Building the Kantorovich potential of five electrons on 12 sites of a triangular lattice

A finite lattice model has five electrons, at most one per site. Along two unit vectors at 60°, the sites are A (3,0), B (4,0), C (3,1), D (4,1), E (2,2), F (3,2), G (1,3), H (2,3), J (0,4), K (1,4), L (2,4), M (0,5):

    A B
     C D
    E F
   G H
  J K L
   M

The Coulomb pair energy 100/r is rounded to w = 100, 58, 50, 38, 33, 29, 28, 25, 23, 22 at squared distances r² = 1, 3, 4, 7, 9, 12, 13, 16, 19, 21. The mean occupations are ρ = A 0.1, B 0.1, C 0.5, D 0.3, E 0.8, F 0.7, G 0.6, H 0.8, J 0.2, K 0.4, L 0.4, M 0.1. A plan is a mixture of configurations (lists of occupied sites) with these means, and V is the least mean repulsion of any plan. No quantum state with these occupations has less.

The pair energies are
    B   C   D   E   F   G   H   J   K   L   M
A 100 100  58  58  50  38  38  28  29  28  23
B     100 100  50  58  33  38  25  28  29  22
C         100 100 100  50  58  33  38  38  28
D              58 100  38  50  28  33  38  25
E                 100 100 100  50  58  50  38
F                      58 100  38  50  58  33
G                         100 100 100  58  58
H                              58 100 100  50
J                                 100  50 100
K                                     100 100
L                                          58

Given any potential u on the sites, call a configuration's repulsion minus its sum of u its net energy. If c is the lowest of the 792 net energies, averaging gives V ≥ c + Σ u_i ρ_i. Start from u = 0. The lowest configuration is ADGLM, so V ≥ c = 58 + 38 + 28 + 23 + 38 + 38 + 25 + 58 + 58 + 58 = 422.

If every lowest configuration has at most k electrons in a set S, but ρ(S) > k, raising u on S by δ gains δ(ρ(S) − k), until a fuller configuration ties. Each step scans many sets for an S with a large gain. It lists the configurations that are lowest, then one that ties with them soonest and its present net energy.
1. S = CDEFGHK has ρ = 4.1 but gets 2 from ADGLM. ADGHM has 3 there, at 478, so δ = 56. Now u = (0, 0, 56, 56, 56, 56, 56, 56, 0, 56, 0, 0), c = 310, V ≥ 539.6.
2. S = EFGH has ρ = 2.9 but gets at most 2 from ADGHM, ADGLM. AFGHM has 3 there, at 548 − 56 − 56 − 56 = 380, so δ = 70. Now u = (0, 0, 56, 56, 126, 126, 126, 126, 0, 56, 0, 0), c = 170, V ≥ 602.6.
3. S = CEFHJKL has ρ = 3.8 but gets at most 2 from ADGHM, AFGHM. BEFGK has 3 there, at 635 − 126 − 126 − 126 − 56 = 201, so δ = 31. Now u = (0, 0, 87, 56, 157, 157, 126, 157, 31, 87, 31, 0), c = 108, V ≥ 658.4.
4. S = CEGHJKL has ρ = 3.7 but gets at most 3 from AFGHM, BEFGK, CFGHM. CFGHJ has 4 there, at 695 − 87 − 157 − 126 − 157 − 31 = 137, so δ = 29. Now u = (0, 0, 116, 56, 186, 157, 155, 186, 60, 116, 60, 0), c = 21, V ≥ 678.7.
5. S = ADEHL has ρ = 2.4 but gets 1 from BEFGK, CFGHJ, CFGHM. CEHJL has 3 there, at 637 − 116 − 186 − 186 − 60 − 60 = 29, so δ = 8/2 = 4. Now u = (4, 0, 116, 60, 190, 157, 155, 190, 60, 116, 64, 0), c = 17, V ≥ 684.3.
6. S = EFGHL has ρ = 3.3 but gets 3 from BEFGK, CEHJL, CFGHJ, CFGHM, DEFGK. AEFGL has 4 there, at 598 − 4 − 190 − 157 − 155 − 64 = 28, so δ = 11. Now u = (4, 0, 116, 60, 201, 168, 166, 201, 60, 116, 75, 0), c = −16, V ≥ 687.6.
7. S = EFHKLM has ρ = 3.2 but gets at most 3 from AEFGL, BEFGK, BEFGL, CEHJL, CFGHJ, CFGHM, DEFGK. AEFHK has 4 there, at 683 − 4 − 201 − 168 − 201 − 116 = −7, so δ = 9. Now u = (4, 0, 116, 60, 210, 177, 166, 210, 60, 125, 84, 9), c = −43, V ≥ 689.4.
8. S = EGH has ρ = 2.2 but gets 2 from AEFGL, AEFHK, BEFGK, BEFGL, CEHJL, CFGHM, DEFGK. DEGHL has 3 there, at 692 − 60 − 210 − 166 − 210 − 84 = −38, so δ = 5. Now u = (4, 0, 116, 60, 215, 177, 171, 215, 60, 125, 84, 9), c = −53, V ≥ 690.4.
9. S = CDEFH has ρ = 3.1 but gets at most 3 from AEFGL, AEFHK, BEFGK, BEFGL, CEHJL, CFGHM, DEFGK, DEGHL, DEGHM. CEFHJ has 4 there, at 737 − 116 − 215 − 177 − 215 − 60 = −46, so δ = 7. Now u = (4, 0, 123, 67, 222, 184, 171, 222, 60, 125, 84, 9), c = −74, V ≥ 691.1.
10. S = BFGHJKL has ρ = 3.2 but gets at most 3 from AEFHK, CEFHJ, CEHJL, CFGHM, DEFGK, DEGHL, DEGHM. BEFHJ has 4 there, at 617 − 222 − 184 − 222 − 60 = −71, so δ = 3. Now u = (4, 3, 123, 67, 222, 187, 174, 225, 63, 128, 87, 9), c = −83, V ≥ 691.7.
11. S = FL has ρ = 1.1 but gets 1 from AEFHK, BEFHJ, BEFHK, CEFHJ, CEHJL, CFGHK, CFGHM, DEFGK, DEGHL. CEFGL has 2 there, at 712 − 123 − 222 − 187 − 174 − 87 = −81, so δ = 2. Now u = (4, 3, 123, 67, 222, 189, 174, 225, 63, 128, 89, 9), c = −85, V ≥ 691.9.

The lowest configurations can now be mixed into ρ, and such a plan attains the bound:
probability | configuration | repulsion | sum of u
0.2 | DEGHL | 58 + 38 + 50 + 38 + 100 + 100 + 50 + 100 + 58 + 100 = 692 | 777
0.1 | AEFHK | 58 + 50 + 38 + 29 + 100 + 100 + 58 + 100 + 50 + 100 = 683 | 768
0.1 | BEFHK | 50 + 58 + 38 + 28 + 100 + 100 + 58 + 100 + 50 + 100 = 682 | 767
0.1 | CEFGL | 100 + 100 + 50 + 38 + 100 + 100 + 50 + 58 + 58 + 58 = 712 | 797
0.1 | CEFHJ | 100 + 100 + 58 + 33 + 100 + 100 + 50 + 100 + 38 + 58 = 737 | 822
0.1 | CEHJL | 100 + 58 + 33 + 38 + 100 + 50 + 50 + 58 + 100 + 50 = 637 | 722
0.1 | CFGHK | 100 + 50 + 58 + 38 + 58 + 100 + 50 + 100 + 100 + 100 = 754 | 839
0.1 | CFGHM | 100 + 50 + 58 + 28 + 58 + 100 + 33 + 100 + 58 + 50 = 635 | 720
0.1 | DEFGK | 58 + 100 + 38 + 33 + 100 + 100 + 58 + 58 + 50 + 100 = 695 | 780
Hence V = 0.2·692 + 0.1·683 + 0.1·682 + 0.1·712 + 0.1·737 + 0.1·637 + 0.1·754 + 0.1·635 + 0.1·695 = 691.9, which is 116.09 below the mean field, Σ_{i<j} w_ij ρ_i ρ_j = 807.99. Relative to that 116.09, the gap was 232% initially, 29% after step 3, 3.7% after step 6, 0.69% after step 9 and 0.17% after step 10.